Bottom of the lowest band, from local energies, in a one-dimensional lattice with a centre of inversion

A particle in the infinite continuum has H = −∇² + V, where

V = −8 C₁ + 5 C₂ + 4 C₃
C₁ = cos 2x
C₂ = cos 5x
C₃ = cos 6x

Here x is the position times the lattice's wave number b, and energies are in units of ħ²b²/2m. Bound the least energy E₀, which is measured from V's mean.

Bounds are rounded outwards (lower ones down, upper ones up). Percentages come from the printed numbers.

Term by term V ≥ −(8×1 + 5×1 + 4×1) = −17, and subdividing the cell proves V ≥ v = −12.4. To improve on E₀ ≥ −12.4, write H = (∇ + ∇S)†·(∇ + ∇S) + ε, with S real and periodic. Here ε = V + ∇²S − |∇S|² is the local energy of exp(−S). The first term is nonnegative and annihilates exp(−S), so min ε ≤ E₀ ≤ max ε (Barta).

Build S from C₁, C₂ and C₃. Each symmetrized wave C below has −∇²C = tC, so its coefficient in ∇Cᵢ·∇Cⱼ is that in CᵢCⱼ times (tᵢ + tⱼ − t)/2.

wave | t | size at most
C₁ | 4 | 1
C₂ | 25 | 1
C₃ | 36 | 1
C₄ = cos x | 1 | 1
C₅ = cos 3x | 9 | 1
C₆ = cos 4x | 16 | 1
C₇ = cos 7x | 49 | 1
C₈ = cos 8x | 64 | 1
C₉ = cos 10x | 100 | 1
C₁₀ = cos 11x | 121 | 1
C₁₁ = cos 12x | 144 | 1

C₁² = 1/2 + (1/2) C₆, so |∇C₁|² = 2 − 2 C₆
C₁C₂ = (1/2) C₅ + (1/2) C₇, so ∇C₁·∇C₂ = 5 C₅ − 5 C₇
C₁C₃ = (1/2) C₆ + (1/2) C₈, so ∇C₁·∇C₃ = 6 C₆ − 6 C₈
C₂² = 1/2 + (1/2) C₉, so |∇C₂|² = 25/2 − (25/2) C₉
C₂C₃ = (1/2) C₄ + (1/2) C₁₀, so ∇C₂·∇C₃ = 15 C₄ − 15 C₁₀
C₃² = 1/2 + (1/2) C₁₁, so |∇C₃|² = 18 − 18 C₁₁

For S = s₁C₁ + s₂C₂ + s₃C₃, ε has mean −2 s₁² − 12.5 s₂² − 18 s₃², and its terms include C₁ times −8 − 4 s₁, C₂ times 5 − 25 s₂ and C₃ times 4 − 36 s₃.

The coefficients −2, 0.2 and 1/9 would make ∇²S cancel V. Tuned for a term-by-term estimate, S = 0.2 C₂ + 0.11 C₃ gives
ε = −0.7178 − 8 C₁ + 0.04 C₃ − 0.66 C₄ + 0.5 C₉ + 0.66 C₁₀ + 0.2178 C₁₁.
The waves add up to at most 10.078 in size, so E₀ ≥ −10.80.

Tuned for the true minimum, S = −0.55 C₁ + 0.18 C₂ + 0.099 C₃ gives
ε = −1.186418 − 5.8 C₁ + 0.5 C₂ + 0.436 C₃ − 0.5346 C₄ + 0.99 C₅ + 1.2584 C₆ − 0.99 C₇ − 0.6534 C₈ + 0.405 C₉ + 0.5346 C₁₀ + 0.176418 C₁₁.
At x = π, ε ≈ −5.86, and subdivision proves −5.87 ≤ ε ≤ 5.5 everywhere.

Since min ε is concave in S, it can be maximized numerically, and then proved by subdivision. The listed waves join S in order of their terms' sizes in the last ε above. The shortfall is measured from the upper end of −4.88645 ≤ E₀ ≤ −4.88644, which Ritz's method and a Schur complement give in 54 fully symmetric functions (the ground state is positive, so it has that symmetry).

waves in S | rounded coefficients of C₁, C₂, C₃ | E₀ ≥ | relative shortfall | time
C₁, C₂ and C₃ | −0.55, 0.18, 0.100 | −5.828 | 19% | 16 ms
+ C₅, C₆ | −1.2, 0.09, 0.07 | −5.270 | 7.8% | 17 ms
+ C₄, C₇, C₈ | −1.2, 0.07, 0.04 | −5.072 | 3.8% | 27 ms
+ C₉, C₁₀, C₁₁ | −1.1, 0.15, 0.10 | −4.8930 | 0.13% | 57 ms

Add one wave to C₁, C₂ and C₃ and optimize again, for six of the eight others. C₄ with a rounded coefficient of 0.38 gives E₀ ≥ −5.565 (removing 28% of the shortfall), C₅ with 0.15 gives −5.464 (39%), C₇ with −0.019 gives −5.541 (30%), C₈ with 0.0059 gives −5.767 (6.5%) and C₁₀ with −0.00062 gives −5.802 (2.8%). C₆ removes little or nothing.

Second-order perturbation theory gives −8²×(1/2)/4 − 5²×(1/2)/25 − 4²×(1/2)/36 ≈ −8.722, which is provably too low, by about 78% of |E₀|.